Weighted clusters for a compass-type model on the J₁–J₂–J₃ triangular lattice, K = (1, 0.3, 1)

Spins 1/2 with Pauli matrices σ = (X, Y, Z) sit on the infinite J₁–J₂–J₃ triangular lattice. Its 2D cell has one site (A), and A(1,0) is A shifted by (1,0) cells. Each cell's nine bonds form three symmetry classes:
class 1, K₁ = 1: x-bonds A–A(1,0), A–A(0,1), A–A(1,−1) (first neighbours, making a connected net)
class 2, K₂ = 0.3: x-bonds A–A(1,1), A–A(2,−1), A–A(1,−2) (second neighbours, making separate nets)
class 3, K₃ = 1: y-bonds A–A(2,0), A–A(0,2), A–A(2,−2) (third neighbours, making separate nets)
H = Σ K σᵞᵢσᵞⱼ counts each bond once. Here γ is the bond's own axis. Bound the ground-state energy per site, e.

Bounds are rounded outwards (lower ones down, upper ones up). Gaps and percentages come from the printed numbers.

Let k₁, k₂, k₃ be the means of ⟨σᵞσᵞ⟩ over each class. Then e = 3k₁ + 0.9 k₂ + 3k₃. A site's half of its bonds splits by axis into anticommuting sums, with norms (3.9, 3) at A. Their squares add, so e ≥ −√(3.9² + 3²) ≥ −4.9204.

Any state bounds e from above. These repeat a unit along the given cell vectors, perhaps with commuting or disjoint gates on top, so that interval arithmetic can evaluate them on the infinite lattice.
optimized unit | repeated by | e ≤
six unentangled spins | (3,−3) (1,1) | −1.3583
six spins with 54 commuting gates exp(−iθSᶻSᶻ), one a bond, in local axes | (3,−3) (1,1) | −1.5035
one 16-site and one 2-site cluster | (4,−2) (1,4) | −1.4254
one 16-site and one 2-site cluster joined by four 4-site and one 2-site gate | (4,−2) (1,4) | −1.4641

For Anderson's cluster bound, spread one cell's total couplings, 3 for k₁, 0.9 for k₂ and 3 for k₃, over the matching terms in a cluster, to make an operator W. Averaged over its symmetry copies, ⟨W⟩ = e in the ground state, so e ≥ λ for its lowest eigenvalue λ. The weights can be tuned, and other terms added with weights that cancel over equivalent places, since neither changes that average. These are six of 50 clusters tried with tuned weights, each the best trade-off of bound and simplicity in its size range, except III, picked as a weaker contrast:
I, a 5-site simplex: A, A(1,0), A(−1,0), A(0,−1), A(1,−2)
II, a 6-site simplex with one of its 30 neighbours: A, A(1,0), A(−1,0), A(0,−1), A(1,−1), A(1,−2), A(−1,−2)
III, A with six of its 18 neighbours: A, A(1,0), A(−1,0), A(0,1), A(0,−1), A(1,−1), A(−1,1)
IV, a 6-site simplex with three of its 30 neighbours: A, A(1,0), A(−1,0), A(0,−1), A(1,−1), A(1,−2), A(−1,2), A(−1,−2), A(3,−2)
V, A with ten of its 18 neighbours: A, A(−1,0), A(0,−1), A(−1,1), A(1,0), A(0,1), A(1,−1), A(−1,−1), A(−2,1), A(1,−2), A(−1,2)
VI, a tetrahedron with ten of its 26 neighbours: A, A(1,0), A(0,1), A(1,1), A(2,−1), A(−1,2), A(2,0), A(1,−1), A(−1,1), A(0,2), A(−1,0), A(0,−1), A(2,1), A(1,2)

The table has certified lower bounds on e, with the number of free weights in brackets. The gap is from a row's best bound to the best trial state's energy, relative to that energy's magnitude, 1.5035.
cluster | sites | bonds by class | equal weights | tuned weights | added pair terms | added four-site terms | gap | seconds
I | 5 | 5+2+3 | −3.1391 | −2.1285 (3) | −2.1285 (9) | −2.1285 (15) | 42% | 0.1
II | 7 | 9+4+5 | −2.3935 | −1.9963 (8) | −1.9316 (24) | −1.9256 (156) | 28% | 1
III | 7 | 12+6+3 | −3.4492 | −3.4483 (1) | −3.4483 (3) | −3.4483 (6) | 129% | 0.4
IV | 9 | 9+6+9 | −2.2452 | −1.9206 (3) | −1.9159 (9) | −1.9152 (36) | 27% | 2
V | 11 | 20+13+11 | −2.0314 | −1.8684 (22) | −1.8044 (75) | not run | 20% | 16
VI | 14 | 29+19+16 | −1.9969 | −1.8009 (17) | −1.7482 (66)* | not run | 16% | 70
A * marks a search that stopped early. On VI, tuned weights close 40% of the gap from −1.9969 and added pair terms 11%. The 5 sites of I beat the 7 of III by 1.3198.

Number the sites of IV from 1 to 9. Each row's terms share its weight evenly.
for | terms | equal weight | mean in a ground state of that W | tuned weight
k₁ | 1–2, 1–3, 2–5, 3–4, 4–6, 5–6 | 2 | −0.911 | 1.849
k₁ | 1–4, 1–5, 4–5 | 1 | 1.000 | 1.151
k₂ | 1–6, 2–4, 3–5 | 0.45 | −0.911 | 0.9
k₂ | 1–7, 4–8, 5–9 | 0.45 | −0.904 | 0
k₃ | 2–3, 2–6, 3–6 | 1 | −0.086 | 1.563
k₃ | 2–7, 2–9, 3–7, 3–8, 6–8, 6–9 | 2 | −0.259 | 1.437
Equal weights let k₁ be −0.911 on 1–2 but 1.000 on the equivalent 1–4. Tuning gives these two terms the weights 0.31 and 0.38, and both means become −0.297 in a mixture of the tuned W's lowest states. With these rounded weights, interval Cholesky factorization proves W ≥ −1.9210, so e ≥ −1.9210. The table's −1.9206 comes from a separate certificate, with the weights tuned to seven decimals.

That optimum still tells apart operators that the lattice makes equivalent. Added terms equalize the set below, the best of up to four tried, using one of the six further free weights.
added terms | mean beforehand | weight
X₂X₃, X₃X₆, X₂X₆ | 0.507 | 0.04
X₂X₉, X₃X₇, X₆X₉, X₂X₇, X₃X₈, X₆X₈ | −0.099 | −0.04
The six earlier weights are now 1.85, 1.15, 0.88, 0.02, 1.58, 1.42. With this rounding, W ≥ −1.9164, so e ≥ −1.9164, a gain of 0.0046. The table's −1.9159 comes from a separate certificate, with all nine free weights tuned to seven decimals.

The best lower bound is the table's entry for VI with added pair terms, whose certificate isn't printed. So −1.7482 ≤ e ≤ −1.5035, which is 0.1452 to 0.3899 below the unentangled state's −1.3583.
uncertified mean | optimum of cluster VI | best trial state | difference × coefficient in e
k₁ | −0.2580 | −0.2973 | −0.1179
k₂ | −0.2226 | −0.2973 | −0.0672
k₃ | −0.2579 | −0.1147 | 0.4296
The last column adds up to 0.2445, which differs from cluster VI's gap of 0.2447 as its optimum's means are only approximate.

Retuning cluster V, without added terms, at other values of K₃ gives these bounds, beside its uncertified means:
K₃ | e ≥ | k₁ | k₂ | k₃
0.25 | −1.3538 | −0.32 | −0.32 | −0.13
0.5 | −1.4874 | −0.30 | −0.30 | −0.21
0.75 | −1.6659 | −0.28 | −0.28 | −0.26
1.25 | −2.0846 | −0.25 | −0.25 | −0.29
1.5 | −2.3090 | −0.24 | −0.24 | −0.30
2 | −2.7728 | −0.23 | −0.22 | −0.31
Used as a trial state at another K₃, the original ground state has energy e + (3k₃)(K₃ − 1), which can't be below that row's bound. Since e ≤ −1.5035, K₃ = 2 gives k₃ ≥ (−2.7728 + 1.5035)/3 ≥ −0.424 and K₃ = 0.25 gives k₃ ≤ (−1.3538 + 1.5035)/(−2.25) ≤ −0.066.